Metropolis dynamics of an Ising chain with second-neighbour coupling

Each site of an infinite chain has a spin + or −. A configuration's weight has a factor 1/2 for each pair of equal neighbours, 1/2 for each equal pair at distance 2 and 4 for each + spin. Each site flips at the rate min(1, new weight/old weight). Bound the generator's gap Δ in equilibrium.

All bounds are rounded outwards (lower ones down, upper ones up). The percentage width comes from the printed bounds, as does the percentage after “at least”, which is rounded down.

Minus the generator is H = Σhᵢ, where hᵢ flips site i (the dot), and is a projector times the sum g of its two rates:
context | + → − | − → + | g
++·++ | 1 | 1/4 | 5/4
++·+− ++·−+ +−·++ −+·++ | 1 | 1 | 2
++·−− +−·+− +−·−+ −+·+− −+·−+ −−·++ | 1/4 | 1 | 5/4
+−·−− −+·−− −−·+− −−·−+ | 1/16 | 1 | 17/16
−−·−− | 1/64 | 1 | 65/64

Path coupling gives Δ ≥ κ if a one-site difference between two copies always heals faster, by κ, than it spreads. It spreads to a neighbour at the difference of that neighbour's two flip rates. The worst contexts, one for each net rate:
context | healing rate | spreading rates at offsets −2,−1,1,2 | net
+++−·++−+ | 2 | 3/4, 3/4, 3/16, 3/4 | −7/16
++−+·−++− | 5/4 | 3/4, 3/16, 3/4, 3/16 | −5/8
+++−·+++− | 2 | 3/4, 3/4, 3/4, 3/4 | −1
+++−·+−++ | 5/4 | 3/4, 3/4, 3/16, 3/4 | −19/16
++−+·+−++ | 5/4 | 3/4, 3/4, 3/4, 3/4 | −7/4
So it fails.

On 2 free sites (in parentheses) between fixed ones, the slowest blocks of H are
++(++,+−,−+,−−)+− (and 1 more with this spectrum): [[8,−4,−4,0], [−4,8,0,−4], [−1,0,2,−1], [0,−4,−4,8]]/4, eigenvalues 0, 1, 2, 7/2
++(++,+−,−+,−−)−− (and 3 more with this spectrum): [[20,−4,−16,0], [−16,20,0,−4], [−16,0,17,−1], [0,−16,−16,32]]/16, characteristic polynomial x(256x³ − 1424x² + 2504x − 1369), eigenvalues 0, 1.09, 1.93, 2.54
+−(++,+−,−+,−−)−+ (and 2 more with this spectrum): [[8,−4,−4,0], [−16,17,0,−1], [−16,0,17,−1], [0,−16,−16,32]]/16, characteristic polynomial x(16x − 17)(32x² − 114x + 97), eigenvalues 0, 17/16, (57 − √145)/32, (57 + √145)/32
+−(++,+−,−+,−−)−− (and 1 more with this spectrum): [[20,−4,−16,0], [−64,68,0,−4], [−64,0,65,−1], [0,−64,−64,128]]/64, eigenvalues 0, 1.02, 1.28, 2.09
−−(++,+−,−+,−−)−−: [[8,−4,−4,0], [−64,65,0,−1], [−64,0,65,−1], [0,−64,−64,128]]/64, characteristic polynomial x(64x − 65)(512x² − 1608x + 1153), eigenvalues 0, 65/64, 1.11, 2.03

On 3 free sites, the slowest blocks of H are
++(+++,++−,+−+,+−−,−++,−+−,−−+,−−−)−+ (and 2 more with this spectrum): [[48,−16,−16,0,−16,0,0,0], [−16,36,0,−4,0,−16,0,0], [−16,0,36,−4,0,0,−16,0], [0,−16,−16,36,0,0,0,−4], [−4,0,0,0,12,−4,−4,0], [0,−16,0,0,−16,33,0,−1], [0,0,−16,0,−16,0,33,−1], [0,0,0,−16,0,−16,−16,48]]/16, eigenvalues 0, 1.02, (69 − √1033)/32, 2.19, 2.32, …
++(+++,++−,+−+,+−−,−++,−+−,−−+,−−−)−− (and 1 more with this spectrum): [[144,−16,−64,0,−64,0,0,0], [−64,144,0,−16,0,−64,0,0], [−64,0,132,−4,0,0,−64,0], [0,−64,−64,144,0,0,0,−16], [−16,0,0,0,36,−4,−16,0], [0,−64,0,0,−64,132,0,−4], [0,0,−64,0,−64,0,129,−1], [0,0,0,−64,0,−64,−64,192]]/64, eigenvalues 0, 0.976, 1.08, 2.06, 2.15, …

A short certificate, checked exactly, is M = 0.5{h₁,h₂} + 0.5{h₂,h₃} + {h₁,h₃} + ΣᵢΣ_P aᵢ(P) g(P) Pᵢ ≥ 0, where h = Σg(P) P, with one projector P for each context:
context | g | a₁, a₂, a₃ | g − Σa
++·++ | 5/4 | 0.3, 0.13, 0.3 | 0.52
++·+− | 2 | 0.67, 0.18, 0.63 | 0.52
++·−+ | 2 | 0.63, 0.2, 0.65 | 0.52
++·−− | 5/4 | 0.5, 0, 0.23 | 0.52
+−·++ | 2 | 0.65, 0.2, 0.63 | 0.52
+−·+− | 5/4 | 0.35, 0.15, 0.23 | 0.52
+−·−+ | 5/4 | 0.45, −0.15, 0.43 | 0.52
+−·−− | 17/16 | 0.1, 0.2, 0.24 | 0.5225
−+·++ | 2 | 0.63, 0.18, 0.67 | 0.52
−+·+− | 5/4 | 0.35, 0.05, 0.33 | 0.52
−+·−+ | 5/4 | 0.21, 0.15, 0.37 | 0.52
−+·−− | 17/16 | 0.4, 0.02, 0.12 | 0.5225
−−·++ | 5/4 | 0.2, 0, 0.53 | 0.52
−−·+− | 17/16 | 0.2, 0.02, 0.32 | 0.5225
−−·−+ | 17/16 | 0.2, 0.2, 0.14 | 0.5225
−−·−− | 65/64 | 0.4, −0.4, 0.49 | 0.525625
The anticommutators have total weight 1 at each distance up to 2, as in H², and farther terms commute and have products ≥ 0. So the translates of M add up to at most H² − 0.52H, and Δ ≥ 0.52.

The transfer matrix on ++, +−, −+, −− is [[4,4,0,0], [0,0,8,2], [8,2,0,0], [0,0,16,1]]/4. From 4x⁴ − 5x³ − 3x² − 15x − 9 = 0 its top eigenvalue is 2.387, with left vector (1, 0.5641, 0.6937, 0.1320) and right (1, 1.387, 1.128, 2.112). Unrounded, these give P(+++) = 0.1473, P(++−) = 0.2043, P(+−+) = 0.1875, P(+−−) = 0.0877, P(−++) = 0.2043, P(−+−) = 0.0709, P(−−+) = 0.0877, P(−−−) = 0.0103.

Upper bounds. A test function Σₓe^(ikx)uₓ gives Δ ≤ f/S, its Dirichlet form over its variance, per site. Below, [w] is 1 where the string w occurs and 0 elsewhere. For u = spin at k = 2π/3, f sums probability × rate × |change|² over one direction of each move that contributes: +(−→+)− 0.08772 × 1 × 4; ++(−→+)++ 0.1034 × 1/4 × 4; ++(−→+)+− 0.03585 × 1 × 4; −+(−→+)+ 0.04828 × 1 × 4; −(−→+) 0.09798 × 1 × 4. S is the Fourier sum of the covariances at all distances, and both come from unrounded values. The best few distinct bounds from each length of string, with k the best multiple of π/2 or π/3 for each u:
u | mean | covariance at distance 0, 1, … | k | S | f | Δ ≤
spin | 0.254 | 0.936, −0.165, −0.233 | 2π/3 | 1.511 | 1.183 | 0.783
[++] | 0.352 | 0.228, 0.0236, −0.0619 | π/2 | 0.394 | 0.395 | 1.01
[+−] | 0.275 | 0.199, −0.0757, −0.0275 | 2π/3 | 0.359 | 0.383 | 1.07
[++−] | 0.204 | 0.163, −0.0418, −0.0418 | π/2 | 0.263 | 0.357 | 1.36
[+−+] | 0.187 | 0.152, −0.0352, −0.00226 | 2π/3 | 0.245 | 0.277 | 1.14
[−++−] | 0.119 | 0.105, −0.0141, −0.0141, 0.0208 | 2π/3 | 0.182 | 0.210 | 1.16
Optimizing u on 3, 4, 5, 7, 9 sites (4, 8, 16, 64, 256 parameters, 0.5 s) gives Δ ≤ 0.683, 0.678, 0.6709, 0.6701, 0.6700 at k = 7π/12.

Lower bounds. Let εₘ be the least nonzero level of m consecutive terms with the worst fixed boundary. Terms more than 2 apart commute, so their products are ≥ 0, and ‖h‖ ≤ 2. Squaring the block and adding its translates, as Knabe did, then gives Δ ≥ (mεₘ − 2² × 2)/(m − 2), which no length below makes positive. More flexibly, a semidefinite program makes Σᵢⱼhᵢhⱼ/(m − |i − j|) − γΣhᵢ/m + Y⊗1 − 1⊗Y ≥ 0 on the block, where Y acts on the excited states of m − 1 terms, within each class of strings that they connect. Over all translates Y cancels and only distant products are missing, so H² ≥ γH and Δ ≥ γ.
m | largest matrix | εₘ ≥ | that boundary | unknowns in Y | γ | seconds
3 | 8 | 0.9759 | ++…−− | 96 | 0.548 | 0.07
4 | 16 | 0.8545 | ++…++ | 448 | 0.623 | 0.2
5 | 32 | 0.8520 | ++…+− | 1920 | 0.659 | 3
6 | 64 | 0.8118 | ++…−+ | 7936 | 0.6660 | 79
7 | 128 | 0.7760 | ++…++ | – | not run | 0.1
8 | 256 | 0.7784 | +−…−+ | – | not run | 0.4

What mattered at m = 5. Each version of that inequality is limited by a worst block state (uncertified), whose products at distance 0, 1, … add up to about the best γ, in units of its energy. With Y = 0 it has 13, 32, 11, 32, 13% (100% in all before rounding) of its energy on successive terms (averaged over degenerate states), whereas Y forces equal shares.
version | % of its energy in the leading contexts | products by distance | γ
Y = 0 | ++·++: 21, ++·−+: 17, +−·++: 17, ++·+−: 10, the rest: 35 | 1.657, −0.465, −0.709, 0.017, 0.002 | 0.502
no products beyond distance 2 | ++·−+: 15, +−·++: 15, ++·++: 13, ++·+−: 11, the rest: 46 | 1.627, −0.263, −0.765 | 0.599
full | ++·−+: 16, +−·++: 16, ++·++: 12, ++·+−: 12, the rest: 44 | 1.662, −0.270, −0.757, 0.014, 0.010 | 0.659

So 0.6660 ≤ Δ ≤ 0.6700, a width of 0.60% of the upper bound. The level ε₈ exceeds Δ by at least 16%.